Bounds on ground-state correlations in the Hubbard model on the two-leg ladder at n = 1

Spin-½ electrons move on an infinite one-dimensional lattice with sites A and B in each cell. Each cell's bonds, with the far end's cell offset in brackets, are of two types:
  α (legs): A–A(1), B–B(1)
  β (rungs): A–B
Each site has three bonds.

  H = −Σ_bonds t T_ij + Σ_sites (U/2) q_i²,

with T_ij = Σ_σ (c†_iσ c_jσ + h.c.) and q_i = n_i − 1. Here t = 1 and U = 4. There is n = 1 electron per site, and e is the ground-state energy per site. What can be proved about ⟨q(A0)²⟩ and ⟨S(A0)·S(A1)⟩, with S_i the spin at i, and about other local means, in any ground state averaged over the translations and point symmetries of H? Sites are named by position, so B1 is site B of cell 1.

Bounds and proved ranges are rounded outwards (lower ends down, upper ends up). Percentages and ratios come from the printed numbers.

Averaging also over spin rotations and the particle–hole symmetry changes none of the means bounded here. The state's expectation values (moments) have the given density, and obey four more kinds of constraint. Minimizing and maximizing a mean over all symmetric moments that do so is a semidefinite program, whose dual certifies the range.

Positivity: ⟨O†O⟩ ≥ 0 for every O on one bond, and for all linear combinations of the following. Operators are taken from windows: those of radius 0 to 6, counted in bonds, around the site A0 hold 1, 4, 8, 12, 16, 20 and 24 sites. The largest supplies c_i; b_i. That of radius 2 supplies S_i; {n_i, n_i²}; c_i c_i; c†_i c_j; c_i c_j; q_i c_j; S_i c_j; c†_i c_j c_j; S_i S_j; S_i c_l; q_i c_l. Here a pair i, j is a bond; l is two bonds from i; b_iσ = (2n_i,−σ − 1)c_iσ. Adjoints and all spin components are included. Positivity is also imposed for all O on the sites A0 B0 A1 B1. These involve 822 moments and give e ≥ −0.7592.

Energy: a ground state lies below every trial state. Uncorrelated sites, filled at random so as to minimize just the on-site terms, have energy 0. A Hartree–Fock state in a doubled cell (local spins up to 0.37, hardly any net spin) gives e ≤ −0.6321. Matrix-product states of bond dimension 16, 40 and 100 give e ≤ −0.6839, −0.7036 and −0.7074. So the moments' energy is held below −0.7074.

Stationarity: ⟨[H, O]⟩ = 0 for every number-conserving O. A search among O of low degree gave 19 independent equations with no new moments, raising the bound to −0.7579. Examples follow. We write P_ij = c†_i↑ c†_i↓ c_j↓ c_j↑ + h.c., X_ij = Σ_σ (c†_iσ c_jσ + h.c.)(n_i,−σ − ½), Y_ij = Σ_σ (c†_iσ c_jσ + h.c.)(n_i,−σ − n_j,−σ)², S_ij = ½ c†_i σ c_j + h.c. (σ being the Pauli matrices) and R_kij = c†_k↑ c†_k↓ (c_i↓ c_j↑ + c_j↓ c_i↑) + h.c.
O = Σ_σ (n_i,−σ − ½) c†_iσ c_jσ − h.c., with i = A2, j = A1, gives after merging equivalent terms
  −1 + 2⟨q(A1)²⟩ − ⟨q(A1) q(A2)⟩ + 4⟨S(A1)·S(A2)⟩ + 2⟨P(A1,A2)⟩ + 2⟨Y(A1,A2)⟩ + ⟨X(A1,B2)⟩ + ⟨X(A0,A2)⟩ − 0.5⟨q(A2) T(A1,B2)⟩ + 2⟨S(A2)·S(A1,B2)⟩ + ⟨R(A2,A1,B2)⟩ − 0.5⟨q(A2) T(A1,A3)⟩ + 2⟨S(A2)·S(A1,A3)⟩ + ⟨R(A2,A1,A3)⟩ = 0.
From the best trial state's unrounded means these terms are about −1.00000, 0.43992, 0.06590, −1.03480, 0.13182, 1.34794, 0.06874, 0.02511, 0.05541, −0.12244, 0.11081, 0.07028, −0.30600 and 0.14052, with sum −0.00679. Without stationarity, the moments found at the lowest and highest ⟨q(A0)²⟩ make it −0.81 and 0.70.
O = Σ_σ (n_i,−σ − ½) c†_iσ c_jσ − h.c., with i = B0, j = A0, gives after merging equivalent terms
  −1 + 2⟨q(A0)²⟩ − ⟨q(A0) q(B0)⟩ + 4⟨S(A0)·S(B0)⟩ + 2⟨P(A0,B0)⟩ + 2⟨Y(A0,B0)⟩ + 2⟨X(A0,B1)⟩ − ⟨q(B0) T(A0,B1)⟩ + 4⟨S(B0)·S(A0,B1)⟩ + 2⟨R(B0,A0,B1)⟩ = 0.
From the best trial state's unrounded means these terms are about −1.0000, 0.4399, 0.0420, −0.7756, 0.0841, 0.9842, 0.1375, 0.1108, −0.2449 and 0.2216, with sum −0.0004. Without stationarity, the moments found at the lowest and highest ⟨q(A0)²⟩ make it −0.60 and 0.41.

Stability: the state is a ground state of H − μN for some chemical potential μ, so ⟨O†[H − μN, O]⟩ ≥ 0. This is imposed for linear combinations of one-site operators from the window of radius 2. Particle–hole symmetry allows μ = 0, so they may add or remove particles. For Hermitian O it is the sum rule ⟨[O, [H, O]]⟩ ≥ 0:
  O = q(A0) gives ⟨T(A0,B0)⟩ + 2⟨T(A0,A1)⟩ ≥ 0.

The table has the proved ranges as constraints are added, and then as some are weakened again.
constraints | ⟨q(A0)²⟩ | ⟨S(A0)·S(A1)⟩ | seconds
single bonds and energy | 0.015 to 0.814 | −0.739 to 0.177 | <0.1
positivity and energy | 0.127 to 0.326 | −0.381 to −0.109 | 6
+ stationarity | 0.176 to 0.298 | −0.361 to −0.112 | 6
+ stability | 0.176 to 0.298 | −0.361 to −0.112 | 7
all four, with the mean-field ceiling −0.6321 | 0.145 to 0.360 | −0.385 to −0.008 | 7
no energy ceiling | 0.034 to 0.393 | −0.401 to 0.224 | 6
no energy ceiling and no stability | 0.000 to 1.000 | −0.403 to 0.250 | 5
For ⟨q(A0)²⟩, stationarity narrows the range by 39%. With no ceiling it is 2.9 times as wide, and there stability cuts 64% of the range. For ⟨S(A0)·S(A1)⟩, stationarity narrows the range by 8.5%. With no ceiling it is 2.5 times as wide.

With all constraints, the proved ranges are these, beside uncertified values.
mean | bonds apart | proved range | best trial state | mean field
⟨q(A0)²⟩ | 0 | 0.176 to 0.298 | 0.220 | 0.228
⟨T(A0,A1)⟩ | 1 | 0.647 to 1.044 | 0.837 | 0.759
⟨T(A0,B0)⟩ | 1 | 0.272 to 0.926 | 0.622 | 0.656
⟨T(A0,B2)⟩ | 3 | −0.550 to −0.058 | −0.278 | −0.193
⟨S(A0)·S(A1)⟩ | 1 | −0.361 to −0.112 | −0.259 | −0.190
⟨S(A0)·S(B0)⟩ | 1 | −0.416 to 0.059 | −0.194 | −0.177
⟨S(A0)·S(B1)⟩ | 2 | −0.103 to 0.167 | 0.110 | 0.138
⟨S(A0)·S(A2)⟩ | 2 | −0.178 to 0.174 | 0.095 | 0.137
⟨S(A0)·S(A3)⟩ | 3 | −0.407 to 0.250 | −0.080 | −0.136
⟨q(A0) q(B0)⟩ | 1 | −0.094 to 0.020 | −0.042 | −0.054
⟨q(A0) q(A1)⟩ | 1 | −0.118 to −0.028 | −0.066 | −0.072
⟨q(A0) q(B1)⟩ | 2 | −0.057 to 0.040 | −0.009 | −0.008
⟨q(A0) q(A2)⟩ | 2 | −0.074 to 0.066 | −0.005 | −0.001
⟨P(A0,A1)⟩ | 1 | 0.030 to 0.113 | 0.066 | 0.072
⟨P(A0,B0)⟩ | 1 | −0.020 to 0.096 | 0.042 | 0.054
⟨P(A0,A2)⟩ | 2 | −0.093 to 0.090 | −0.005 | −0.001

The sign of the spin correlation is antiferromagnetic for ⟨S(A0)·S(A1)⟩, and left open for ⟨S(A0)·S(B0)⟩, ⟨S(A0)·S(B1)⟩, ⟨S(A0)·S(A2)⟩ and ⟨S(A0)·S(A3)⟩. The ranges exclude none of the mean-field values. The energy itself is known to 7.1% of the 0.7074 gained over the uncorrelated sites: −0.7579 ≤ e ≤ −0.7074.